Lower bounds from smaller clusters, for a biexciton with hole masses 2 and 1 and electron masses 1.5 and 1 in a plane

Four point charges move in a continuous plane, with H = Σ pᵢ²/2mᵢ + Σᵢ<ⱼ qᵢqⱼ/rᵢⱼ and ħ = 1. Particles 1 to 4 have charges +1, −1, +1, −1 and masses 2, 1.5, 1, 1. E is the bottom of the spectrum, at zero total momentum. Labels such as 12 name groups of particles. Bound E by splitting H.

Bounds are rounded outwards (lower ones down, upper ones up), with each ν in the sums over pairs rounded down. Gaps, and percentages of them, come from the printed numbers.

If H is split into pieces, E is at least the sum of their ground energies. An attraction −g/r with kinetic energy νk²/2, where the momentum k is conjugate to the separation, has the ground energy −2g²/ν. An isolated pair has ν = 1/mᵢ + 1/mⱼ:
attracting pairs | g | ν | energy alone
12 | 1 | 7/6 | −12/7
14 | 1 | 1.5 | −4/3
23 | 1 | 5/3 | −1.2
34 | 1 | 2 | −1

Drop the repulsions (13, 24) and divide each particle's kinetic energy equally among its attractions. Rounded down, the pairs get ν₁₂ = 7/12; ν₁₄ = 0.75; ν₂₃ = 5/6; ν₃₄ = 1, so E ≥ −2[1/(7/12) + 1/0.75 + 1/(5/6) + 1/1] ≥ −10.4953. Better, particle 1 gives 0.64 to 12 and 0.36 to 14; 2 gives 0.7 to 12 and 0.3 to 23; 3 gives 0.59 to 23 and 0.41 to 34; 4 gives 0.61 to 14 and 0.39 to 34. Then ν₁₂ = 0.7866; ν₁₄ = ν₂₃ = 0.79; ν₃₄ = 0.8, and E ≥ −2[1/0.7866 + 2 × 1/0.79 + 1/0.8] ≥ −10.1059.

At zero total momentum p₁ can be eliminated, and any combination Σcₙpₙ with cⱼ − cᵢ = 1 (and c₁ = 0) is conjugate to the separation of i and j. A semidefinite program picks
k₁₂ = p₂ + 0.553p₃ + 0.346p₄, ν₁₂ = 0.965
k₁₄ = 0.259p₂ + 0.441p₃ + p₄, ν₁₄ = 1.116
k₂₃ = −0.302p₂ + 0.698p₃ + 0.165p₄, ν₂₃ = 1.174
k₃₄ = −0.119p₂ − 0.571p₃ + 0.429p₄, ν₃₄ = 1.274
To three decimals, Σνk² is 1.165p₂² + 1.5p₃² + 1.498p₄² + p₂·p₃ + 0.999p₂·p₄ + p₃·p₄, and twice the kinetic energy is 1.167p₂² + 1.5p₃² + 1.5p₄² + p₂·p₃ + p₂·p₄ + p₃·p₄. Unrounded, the latter minus the former is positive semidefinite. So E ≥ −2[1/0.965 + 1/1.116 + 1/1.174 + 1/1.274] ≥ −7.1381.

A triple can also keep part of a repulsion. Each takes a positive part of the kinetic form, which fixes its three ν (rounded here, with their shares of the isolated values; the rest of each is spent in triples that lack that pair). Its energy is at least inf (hφ)/φ for its Hamiltonian h and any φ > 0 (Barta). Here log φ is a polynomial of 255 terms in compactified distances, and Bernstein expansions verify the infimum. With optimized shares:
124: potential −0.53/r₁₂ − 0.67/r₁₄ + 0.67/r₂₄, with ν₁₂ = 0.5911 (51%), ν₁₄ = 0.8677 (58%), ν₂₄ = 0.2985 (18%). Its pair 14 alone would have −1.035, and the triple is above −1.10095.
123: potential −0.47/r₁₂ − 0.69/r₂₃ + 0.63/r₁₃, with ν₁₂ = 0.5499 (47%), ν₂₃ = 0.9939 (60%), ν₁₃ = 0.2457 (16%). Its pair 23 alone would have −0.9580, and the triple is above −1.03371, by a smaller φ of 107 terms.
234: potential −0.31/r₂₃ − 0.45/r₃₄ + 0.33/r₂₄, with ν₂₃ = 0.5402 (32%), ν₃₄ = 0.8082 (40%), ν₂₄ = 0.1098 (6.6%). Its pair 34 alone would have −0.5011, and the triple is above −0.58749, by a smaller φ of 107 terms.
134: potential −0.33/r₁₄ − 0.55/r₃₄ + 0.37/r₁₃, with ν₁₄ = 0.5461 (36%), ν₃₄ = 0.9852 (49%), ν₁₃ = 0.1577 (11%). Its pair 34 alone would have −0.6141, and the triple is above −0.74213, by a smaller φ of 71 terms.
So E ≥ −1.10095 − 1.03371 − 0.58749 − 0.74213 ≥ −3.4643.

From above, 200 correlated Gaussians give E ≤ −2.8883, in ball arithmetic. Relative to that energy:
pieces | E ≥ | gap | seconds
pairs, equal shares | −10.4953 | 263% | –
pairs, tuned shares | −10.1059 | 250% | –
pairs, mixed momenta | −7.1381 | 147% | 0.04
triples | −3.4643 | 20% | 310
Thus −3.4643 ≤ E ≤ −2.8883, from the row for triples. Triples close 86% of the gap that pairs leave.

The rest is uncertified. The triples' own trial energies add up to −3.3216, so up to about 25% of their gap comes from bounding them, and the rest from the splitting. With the repulsions dropped, the best triples would give about −6.87. In the Gaussian state the repulsion is 1.09 (13) and 1.10 (24), or 52% of the pairs' gap of 4.2498. Each triple's mean in that state exceeds its bound. The last column is the loss, relative to |E|, of the best splitting without that triple and its copies.
triple | mean | excess, over all copies | loss without it
124 | −0.96785 | 0.13310 | 15%
123 | −0.87481 | 0.15890 | 15%
234 | −0.46801 | 0.11948 | 5.8%
134 | −0.57772 | 0.16441 | 7.3%

The relaxations' optimal ⟨1/r⟩, beside the Gaussian state's:
pairs | coupling | pairs' optimum | triples' optimum | Gaussians
12 | −1 | 4.15 | 2.6 | 2.77
13 | +1 | dropped | 0.97 | 1.09
14 | −1 | 3.58 | 2.1 | 1.80
23 | −1 | 3.41 | 2.0 | 1.66
24 | +1 | dropped | 0.94 | 1.10
34 | −1 | 3.14 | 1.9 | 1.74